The spinless Salpeter equation for a particle of mass 1 in the soft-core Coulomb potential

In the continuum in three dimensions (ħ = c = 1), H = √(p² + 1) + V(r), with V = −0.4/√(r² + 25). Bound the lowest level E for ℓ = 0, 1 and 3. Gaps are relative to the binding energy below 1.

Bounds are rounded outwards (lower ones down, upper ones up); those from the best φ have an extra margin of 10⁻⁸. Gaps and other percentages come from the printed numbers.

Two local substitutes for the root give lower bounds. One is Herbst's inequality, which in the sector ℓ is |p| ≥ C/r with C = 2Γ(ℓ/2 + 1)²/Γ(ℓ/2 + ½)². It's applied after √(p² + 1) ≥ s|p| + √(1 − s²) for any s in [0, 1]. The other uses that the square root is operator monotone: for any φ(r), 1 + p² ≥ M = 1 + φ′ + (2ℓ + 2)φ/r − φ², so H ≥ V + √M if M ≥ 0. From above, the root lies below each tangent (1 + p² + μ²)/(2μ), which gives a Schrödinger operator, and Ritz's method can take it exactly in momentum space. All bounds are proved in interval arithmetic. Brackets show the gap to the best bound on the other side.

For ℓ = 0, where the binding energy is about 0.0311 (uncertified):
- With C = 2/π and s = 0.16, V + 0.16C/r ≥ −0.03702, with its minimum at r ≈ 4.1, and the mass adds about 0.987117, so E ≥ 0.9500 (61%).
- φ = 0.2r/√(25 + r²) gives M = 1 + 0.6/√(25 + r²) − 0.04r²/(25 + r²) − 0.2r²/(25 + r²)^(3/2) and E ≥ 0.9673 (5.2%), tightest at r ≈ 7.4.
- φ = 0.11r/√(25 + r²) + 0.11906r/√(100 + r²) gives M = 1 + 0.33/√(25 + r²) + 0.35718/√(100 + r²) − 0.0121r²/(25 + r²) − 0.0261932r²/√(2500 + 125r² + r⁴) − 0.0141752836r²/(100 + r²) − 0.11r²/(25 + r²)^(3/2) − 0.11906r²/(100 + r²)^(3/2) and E ≥ 0.968876 (0.17%), tightest at r ≈ 4.8 and 12.
- The best φ solves a Klein–Gordon problem: a validated node count shows 1 + p² ≥ max(0.9689276 − V, 0)², so E ≥ 0.9689276 (0.0064%).
- The nonrelativistic tangent μ = 1 adds 1 to the level of p²/2 + V, at most −0.03088675, so E ≤ 0.9691133 (0.60%).
- The tangent μ = 1.013 adds about 1.00008342 to the level of p²/2.026 + V, at most −0.03105759, so E ≤ 0.9690259 (0.32%).
- The radial function e^(−0.16r) has ⟨V⟩ ≈ −0.04279684 and ⟨p²⟩ = 0.0256, so Jensen's inequality would put its kinetic term below 1.01271912. Its momentum density, ∝ p²/(p² + 0.0256)⁴, gives about 1.01250298, so E ≤ 0.9697062 (2.5%).
- Polynomials of 4, 6 and 8 terms times e^(−0.3r) give E ≤ 0.968931176, 0.968929625 and 0.968929576 (1.9 s).
So 0.9689276 ≤ E ≤ 0.968929576, a gap of 0.0064%. The last Ritz step gained 2.5% of that.

For ℓ = 1, where the binding energy is about 0.0157 (uncertified):
- With C = π/2 and s = 0.18, V + 0.18C/r ≥ −0.00751, with its minimum at r ≈ 9.8, and the mass adds about 0.98367, so E ≥ 0.9761 (52%).
- φ = 0.179r/(2 + r) gives M = 1 + 0.895/(2 + r) − 0.179r/(2 + r)² − 0.032041r²/(2 + r)² and E ≥ 0.98383 (2.9%), tightest at r ≈ 13 and ∞.
- φ = 0.13r/(2 + r) + 1.63r/(400 + r²) gives M = 1 + 0.65/(2 + r) − 0.13r/(2 + r)² − 0.0169r²/(2 + r)² + 8.15/(400 + r²) − 0.4238r²/((2 + r)(400 + r²)) − 5.9169r²/(400 + r²)² and E ≥ 0.98411 (1.1%), tightest at r ≈ 8.2 and 18.
- The best φ gives E ≥ 0.98428441 (0.0036%).
- The nonrelativistic tangent μ = 1 adds 1 to the level of p²/2 + V, at most −0.015601290, so E ≤ 0.98439871 (0.73%).
- The tangent μ = 1.011 adds about 1.000059842 to the level of p²/2.022 + V, at most −0.015723390, so E ≤ 0.98433646 (0.33%).
- The radial function r e^(−0.15r) has ⟨V⟩ ≈ −0.026716080 and ⟨p²⟩ = 0.0225, so Jensen's inequality would put its kinetic term below 1.011187421. Its momentum density, ∝ p⁴/(p² + 0.0225)⁶, gives about 1.011112026, so E ≤ 0.98439595 (0.71%).
- Polynomials of 4, 6 and 8 terms times r e^(−0.25r) give E ≤ 0.984288534, 0.984285005 and 0.984284975 (2.0 s).
So 0.98428441 ≤ E ≤ 0.984284975, a gap of 0.0036%. The last Ritz step gained 5.3% of that.

For ℓ = 3, where the binding energy is about 0.00491 (uncertified):
- With C = 9π/8 and s = 0.11, V + 0.11C/r ≥ −0.000207, with its minimum at r ≈ 36, and the mass adds about 0.993932, so E ≥ 0.99372 (28%).
- φ = 0.0985r/√(25 + r²) gives M = 1 + 0.8865/√(25 + r²) − 0.00970225r²/(25 + r²) − 0.0985r²/(25 + r²)^(3/2) and E ≥ 0.995080 (0.24%), tightest at r ≈ 42.
- φ = 0.0933r/√(25 + r²) + 0.00544r/√(400 + r²) gives M = 1 + 0.8397/√(25 + r²) + 0.04896/√(400 + r²) − 0.00870489r²/(25 + r²) − 0.001015104r²/√(10000 + 425r² + r⁴) − 0.0000295936r²/(400 + r²) − 0.0933r²/(25 + r²)^(3/2) − 0.00544r²/(400 + r²)^(3/2) and E ≥ 0.99509120 (0.014%), tightest at r ≈ 25 and 49.
- The best φ gives E ≥ 0.995091870 (0.00051%).
- The nonrelativistic tangent μ = 1 adds 1 to the level of p²/2 + V, at most −0.0048910990, so E ≤ 0.995108901 (0.35%).
- The tangent μ = 1.0047 adds about 1.0000109933 to the level of p²/2.0094 + V, at most −0.0049131400, so E ≤ 0.995097854 (0.12%).
- The radial function r³ e^(−0.097r) has ⟨V⟩ ≈ −0.0095948375 and ⟨p²⟩ = 0.009409, so Jensen's inequality would put its kinetic term below 1.0046934856. Its momentum density, ∝ p⁸/(p² + 0.009409)¹⁰, gives about 1.0046873172, so E ≤ 0.995092480 (0.012%).
- Polynomials of 4, 6 and 8 terms times r³ e^(−0.15r) give E ≤ 0.995098653, 0.995091989 and 0.995091895 (2.3 s).
So 0.995091870 ≤ E ≤ 0.995091895, a gap of 0.00051%.

The step from ℓ = 0 to ℓ = 1 is therefore between 0.0153548 and 0.0153574.